Heat-bath dynamics of the Lifson–Roig helix–coil model

Each residue of an infinite chain is coil (c) or helical (h). A configuration's weight has a factor 3/2 for each h between two h's and 1/5 for each h that is next to a c. At rate 1 each site is redrawn given all the others. Bound the generator's gap Δ in equilibrium.

All bounds are rounded outwards (lower ones down, upper ones up), and net rates are rounded down. The percentage width comes from the printed bounds, as does the percentage after “at least”, which is rounded down.

Minus the generator is H = Σhᵢ, with projectors hᵢ = 1 − (conditional average over site i). In each context, with a dot for that site, the odds of c:h are
5:1 in cc·cc cc·ch cc·hc ch·cc ch·ch hc·cc hc·ch hc·hc
2:3 in cc·hh ch·hc hc·hh hh·cc hh·ch
4:45 in ch·hh hh·hc
8:675 in hh·hh

Path coupling gives Δ ≥ κ if a one-site difference between two copies always heals faster, by κ, than it spreads. It spreads to a neighbour at the difference of that neighbour's two flip rates. The worst contexts, one for each net rate:
context | healing rate | spreading rates at offsets −2,−1,1,2 | net
ccch·hccc | 1 | 13/30, 13/30, 13/30, 13/30 | −11/15
cchh·hhhc | 1 | 13/30, 221/294, 1326/3415, 78/245 | −0.892
cchh·hchc | 1 | 13/30, 221/294, 13/30, 78/245 | −459/490
ccch·hhcc | 1 | 13/30, 13/30, 221/294, 13/30 | −773/735
cchh·hhcc | 1 | 13/30, 221/294, 221/294, 13/30 | −1.38
So it fails.

On 2 free sites (in parentheses) between fixed ones, the nonzero blocks of H are
cc(cc,ch,hc,hh)cc (and 3 more with this spectrum): [[2,−1,−1,0], [−5,6,0,−1], [−5,0,6,−1], [0,−5,−5,10]]/6, eigenvalues 0, 1 (×2), 2
cc(cc,ch,hc,hh)hc (and 3 more with this spectrum): [[10,−5,−5,0], [−25,43,0,−18], [−25,0,43,−18], [0,−12,−12,24]]/30, eigenvalues 0, 17/30, 43/30, 2
cc(cc,ch,hc,hh)hh (and 3 more with this spectrum): [[1127,−882,−245,0], [−588,1470,0,−882], [−1225,0,2575,−1350], [0,−588,−120,708]]/1470, eigenvalues 0, 22/35, 48/35, 2
ch(cc,ch,hc,hh)hc: [[98,−49,−49,0], [−245,515,0,−270], [−245,0,515,−270], [0,−24,−24,48]]/294, eigenvalues 0, 73/294, 515/294, 2
ch(cc,ch,hc,hh)hh (and 1 more with this spectrum): [[23/30,−3/5,−1/6,0], [−2/5,323/245,0,−45/49], [−5/6,0,7465/4098,−675/683], [0,−4/49,−8/683,3124/33467]], eigenvalues 0, 0.460, 1.54, 2
hh(cc,ch,hc,hh)hh: [[4098,−2049,−2049,0], [−1366,4741,0,−3375], [−1366,0,4741,−3375], [0,−40,−40,80]]/3415, eigenvalues 0, 0.612, 1.39, 2

On 3 free sites, the slowest blocks of H are
cc(ccc,cch,chc,chh,hcc,hch,hhc,hhh)hc (and 3 more with this spectrum): [[735,−245,−245,0,−245,0,0,0], [−1225,2352,0,−882,0,−245,0,0], [−1225,0,2352,−882,0,0,−245,0], [0,−588,−588,2058,0,0,0,−882], [−1225,0,0,0,1715,−245,−245,0], [0,−1225,0,0,−1225,3800,0,−1350], [0,0,−1225,0,−1225,0,3800,−1350], [0,0,0,−588,0,−120,−120,828]]/1470, eigenvalues 0, 0.322, 1.03, 1.29, 1.47, …
ch(ccc,cch,chc,chh,hcc,hch,hhc,hhh)hc: [[1/2,−1/6,−1/6,0,−1/6,0,0,0], [−5/6,8/5,0,−3/5,0,−1/6,0,0], [−5/6,0,61/30,−3/5,0,0,−3/5,0], [0,−2/5,−2/5,421/245,0,0,0,−45/49], [−5/6,0,0,0,8/5,−1/6,−3/5,0], [0,−5/6,0,0,−5/6,5440/2049,0,−675/683], [0,0,−2/5,0,−2/5,0,421/245,−45/49], [0,0,0,−4/49,0,−8/683,−4/49,5856/33467]], eigenvalues 0, 0.202, 1.17, 1.22, 1.62, …
ch(ccc,cch,chc,chh,hcc,hch,hhc,hhh)hh (and 1 more with this spectrum): eigenvalues 0, 0.311, 1.07, 1.37, 1.62, …

A short certificate, checked exactly, is M = 0.5{h₁,h₂} + 0.5{h₂,h₃} + {h₁,h₃} + ΣᵢΣ_P aᵢ(P) Pᵢ ≥ 0, where h = ΣP, with one projector P for each context:
context | a₁, a₂, a₃ | 1 − Σa
cc·cc | −0.05, 1.09, −0.06 | 0.02
cc·ch | −0.1, 1.1, −0.02 | 0.02
cc·hc | 1.05, −0.4, 0.33 | 0.02
cc·hh | 0.43, 0.4, 0.15 | 0.02
ch·cc | 0.35, −0.4, 1.03 | 0.02
ch·ch | 0, −0.05, 1.03 | 0.02
ch·hc | 0.6, −0.23, 0.61 | 0.02
ch·hh | 0.5, 0.08, 0.4 | 0.02
hc·cc | −0.05, 1.1, −0.07 | 0.02
hc·ch | −0.1, 1.2, −0.12 | 0.02
hc·hc | 1.05, −0.05, −0.02 | 0.02
hc·hh | 0.43, 0.37, 0.18 | 0.02
hh·cc | 0.17, 0.38, 0.43 | 0.02
hh·ch | 0.18, 0.37, 0.43 | 0.02
hh·hc | 0.4, 0.1, 0.48 | 0.02
hh·hh | 0.42, 0.14, 0.42 | 0.02
The anticommutators have total weight 1 at each distance up to 2, as in H², and farther terms commute and have products ≥ 0. So the translates of M add up to at most H² − 0.02H, and Δ ≥ 0.02.

The transfer matrix on cc, ch, hc, hh is [[10,10,0,0], [0,0,2,2], [10,10,0,0], [0,0,2,15]]/10. From x(50x³ − 125x² + 65x + 13) = 0 its top eigenvalue is 1.559, with left vector (1, 1, 0.5595, 3.362) and right (1, 0.5595, 1, 3.362). Unrounded, these give P(ccc) = 0.0478, P(cch) = 0.0267, P(chc) = 0.0096, P(chh) = 0.0321, P(hcc) = 0.0267, P(hch) = 0.0150, P(hhc) = 0.0321, P(hhh) = 0.8100.

Upper bounds. A test function Σₓe^(ikx)uₓ gives Δ ≤ f/S, its Dirichlet form over its variance, per site. Below, [w] is 1 where the string w occurs and 0 elsewhere. For u = [c] at k = 0, f sums probability × rate × |change|² over one direction of each move that contributes: c(h→c)c 0.00955 × 5/6 × 1; c(h→c)hc 0.00123 × 5/6 × 1; c(h→c)hh 0.0309 × 2/5 × 1; ch(h→c)c 0.00123 × 5/6 × 1; ch(h→c)hc 0.00118 × 2/5 × 1; ch(h→c)hh 0.0297 × 4/49 × 1; hh(h→c)c 0.0309 × 2/5 × 1; hh(h→c)hc 0.0297 × 4/49 × 1; hh(h→c)hh 0.749 × 8/683 × 1. S is the Fourier sum of the covariances at all distances, and both come from unrounded values. The best few distinct bounds from each length of string, with k the best multiple of π/2 or π/3 for each u:
u | mean | covariance at distance 0, 1, … | k | S | f | Δ ≤
[c] | 0.116 | 0.103, 0.0610, 0.0438 | 0 | 0.5171 | 0.04882 | 0.0945
[cc] | 0.0745 | 0.0689, 0.0422, 0.0251 | 0 | 0.32376 | 0.058601 | 0.182
[hh] | 0.842 | 0.133, 0.101, 0.0699 | 0 | 0.802 | 0.0832 | 0.104
[ccc] | 0.0478 | 0.0455, 0.0283, 0.0174 | 0 | 0.206955 | 0.0622937 | 0.302
[hhh] | 0.810 | 0.154, 0.123, 0.0933 | 0 | 1.02 | 0.124 | 0.122
[hhhh] | 0.779 | 0.172, 0.142, 0.114, 0.0863 | 0 | 1.26 | 0.178 | 0.142
Optimizing u on 3, 4, 5, 7, 9 sites (4, 8, 16, 64, 256 parameters, 0.5 s) gives Δ ≤ 0.0911, 0.0898, 0.0887, 0.0878, 0.0875 at k = 0.

Lower bounds. Let εₘ be the least nonzero level of m consecutive terms with the worst fixed boundary. Terms more than 2 apart commute, so their products are ≥ 0, and ‖h‖ ≤ 1. Squaring the block and adding its translates, as Knabe did, then gives Δ ≥ (mεₘ − 2²)/(m − 2), which no length below makes positive. More flexibly, a semidefinite program makes Σᵢⱼhᵢhⱼ/(m − |i − j|) − γΣhᵢ/m + Y⊗1 − 1⊗Y ≥ 0 on the block, where Y acts on the excited states of m − 1 terms, within each class of strings that they connect. Over all translates Y cancels and only distant products are missing, so H² ≥ γH and Δ ≥ γ.
m | largest matrix | εₘ ≥ | that boundary | unknowns in Y | γ | seconds
3 | 8 | 0.2021 | ch…hc | 96 | 0.0333 | 0.06
4 | 16 | 0.1587 | ch…hc | 448 | 0.0439 | 0.2
5 | 32 | 0.1375 | ch…hc | 1920 | 0.0553 | 2
6 | 64 | 0.1243 | ch…hc | 7936 | 0.0630 | 101
7 | 128 | 0.1155 | ch…hc | – | not run | 0.1
8 | 256 | 0.1094 | ch…hc | – | not run | 0.5

What mattered at m = 5. Each version of that inequality is limited by a worst block state (uncertified), whose products at distance 0, 1, … add up to about the best γ, in units of its energy. With Y = 0 it has 14.7, 21.9, 26.8, 21.9, 14.7% of its energy on successive terms, whereas Y forces equal shares.
version | % of its energy in the leading contexts | products by distance | γ
Y = 0 | ch·hh: 13, hh·hc: 13, hc·hh: 11, hh·ch: 11, the rest: 52 | 1.000, −0.847, −0.309, 0.005, 0.004 | none
no products beyond distance 2 | cc·hh: 19, hh·cc: 19, ch·hh: 10, hh·hc: 10, the rest: 42 | 1.0000, −0.6660, −0.2933 | 0.0406
full | cc·hh: 19, hh·cc: 19, ch·hh: 10, hh·hc: 10, the rest: 42 | 1.0000, −0.6924, −0.2598, 0.0029, 0.0046 | 0.0553

So 0.0630 ≤ Δ ≤ 0.0875, a width of 28% of the upper bound. The level ε₈ exceeds Δ by at least 25%.